Is there a complete gap above band 1 of a centred rectangular lattice with plane group c2mm?

An atom in the infinite continuum has H = −∇² + V with

V = 2 cos x cos y.

The coordinates are the phases bᵢ·r of the conventional cell's reciprocal basis, so ∇² = ∂x² + 1.5∂y², with energies in units of ħ²b₁²/2m. Reciprocal vectors G = (h, j) have integer entries with h + j even, and |G|² = h² + 1.5j². Bound Δ = min E₂(k) − max E₁(k), over the whole Brillouin zone of the primitive cell.

Bounds are rounded outwards (lower ones down, upper ones up), and squared distances are rounded up. Percentages and bounds on Δ come from the printed numbers, unless marked “before rounding” or “by slope”.

Term by term, V ≥ v = −(2×1) = −2. Treated as separate oscillators (uncertified), the wells give Δ ≈ 2.0.

well at (in units of π) | per primitive cell | V | curvatures κ | quanta √(2κ) | lowest level
(0, 1) | 1 | −2.00 | 2.00, 3.00 | 2.00, 2.45 | 0.23

Symmetry and time reversal leave 1/4 of the zone, a quadrilateral with corners Γ = (0, 0), (1, 0), (1, 1/6) and (0, 5/6), where |k|² ≤ 25/24. Plane waves up to a cutoff give upper bounds. On the rest H(k) ≥ d(G) = (|G| − |k|max)² − 2. If every d exceeds 2.3, subtracting Σ V|G⟩⟨G|V/(d − 2.3) over them (Schur) gives a lower matrix, whose levels below 2.3 are lower bounds at every k. Where a coarse search puts the edges, the two matrices give:

G² up to | waves | least d | E₁ at (1, 0) | E₂ at (1/2, 1/2)
6 | 9 | (√10 − 1.02)² − 2 ≈ 2.6 | [−0.492, 0.171] | [0.525, 0.902]
16 | 23 | (√22 − 1.02)² − 2 ≈ 11.5 | [0.12538, 0.12562] | [0.87107, 0.87125]
38.5 | 51 | (√40 − 1.02)² − 2 ≈ 26.1 | [0.125472, 0.125473] | [0.871130, 0.871131]

With 51 waves, the symmetry points and corners show that Δ ≤ 0.872 − 0.125 = 0.747:

k | levels for V = 0 | E₁ | E₂
Γ | 0, 5/2 (×4) | [−0.377, −0.376] | [2.181, 2.182]
(1/2, 1/2) | 5/8 (×2) | [−0.113, −0.112] | [0.871, 0.872]
(1, 0) | 1 (×2) | [0.125, 0.126] | [0.888, 0.889]
(1, 1/6) | 25/24 (×3) | [0.091, 0.092] | [0.928, 0.929]

In between, use that H(k) − |k|² is affine in k. Cut the domain into six cells and freeze the lowest state of each centre. Its energy is at least E₁ and convex in k, so the corners prove E₁ ≤ 0.336, as the worst cell keeps the better bound that the same test gave on a larger cell, from which it was cut:

corners | top Ritz value there | bound kept from a larger cell
Γ, (1/2, 1/12), (1/2, 1/2) | −0.306, −0.171, 0.088 | –
Γ, (1/2, 1/2), (0, 5/12) | −0.303, 0.085, −0.188 | –
Γ, (1, 0), (1/2, 1/12) | −0.290, 0.413, −0.182 | 0.336 on Γ, (1, 0), (1, 1/6)
(0, 5/12), (1/2, 1/2), (0, 5/6) | −0.111, −0.022, 0.223 | –
(1/2, 1/12), (1, 0), (1, 1/6) | −0.031, 0.210, 0.192 | –
(1/2, 1/12), (1, 1/6), (1/2, 1/2) | −0.073, 0.250, −0.041 | –

For E₂, cut the domain afresh, and in each cell add to the lower matrix a large multiple of the projector on the centre's lowest state. That has rank one, so the least eigenvalue μ is still at most E₂. For any point c, μ − |k − c|² is concave in k, so its least value at the corners bounds the whole cell. With rounded entries this gives E₂ ≥ 0.704:

corners | μ there | c | squared distance to c | least difference
Γ, (1/2, 1/12), (1/4, 1/4) | 2.164, 1.299, 1.321 | (0.4, 0.15) | 0.194, 0.017, 0.038 | 1.282
Γ, (1/2, 1/2), (0, 5/6) | 2.112, 0.743, 0.910 | (0.35, 0.6) | 0.663, 0.038, 0.205 | 0.705
Γ, (1, 0), (1, 1/6) | 1.986, 0.712, 0.722 | (1, 0.06) | 1.006, 0.006, 0.018 | 0.704
(1/4, 1/4), (1/2, 1/12), (1/2, 1/2) | 1.308, 1.307, 0.757 | (1/2, 1/2) | 0.157, 0.261, 0 | 0.757
(1/2, 1/12), (3/4, 1/3), (1/2, 1/2) | 1.232, 0.882, 0.839 | (0.57, 0.45) | 0.207, 0.053, 0.009 | 0.829
(1/2, 1/12), (1, 1/6), (3/4, 1/3) | 1.187, 0.816, 0.900 | (0.98, 0.18) | 0.245, 0.001, 0.089 | 0.811

Conversely, E₁ ≥ 0.1254723 at (1, 0) and E₂ ≤ 0.8711304 at (1/2, 1/2), so Δ ≤ 0.7456581. The slack is the distance to that, as a share of its size. Now bisect the worst cell repeatedly, each half keeping its parent's bound if that is better. Here the corner values and distances aren't rounded. For comparison, the last column uses only that √(E + 2) has slope at most 1 in k, with at least as many cells.

cells | max E₁ ≤ | min E₂ ≥ | Δ ≥ | slack | time | Δ ≥, by slope
2 + 2 | 0.442 | 0.338 | −0.104 | 114% | 11 ms | −3.129
6 + 6 | 0.336 | 0.706 | 0.370 | 50% | 59 ms | −1.623
24 + 24 | 0.142 | 0.833 | 0.691 | 7.3% | 0.2 s | −0.232
100 + 100 | 0.1254725 | 0.8711273 | 0.7456548 | 0.00044% | 0.96 s | 0.417

So 0.7456548 ≤ Δ ≤ 0.7456581, and the gap is complete. Before rounding, the cutoff's uncertainty in the two levels behind the upper bound makes up 3.2% of this interval. Discarding the cells whose bounds rule them out puts the maximum within 0.0016 of (1, 0) and the minimum within 0.004 of (1/2, 1/2), up to symmetry, so the gap is indirect. The oscillator estimate is about 2.7 times the gap.

The same proof at other depths gives:

V scaled by | max E₁ | min E₂ | Δ
0.25 | [0.889, 0.891] | [0.733, 0.734] | [−0.158, −0.155]
0.5 | [0.665, 0.666] | [0.810, 0.811] | [0.144, 0.146]
0.75 | [0.404, 0.405] | [0.855, 0.856] | [0.450, 0.452]
1 | [0.1254723, 0.1254725] | [0.8711273, 0.8711304] | [0.7456548, 0.7456581]

The gap opens between 0.25 and 0.5 times this depth.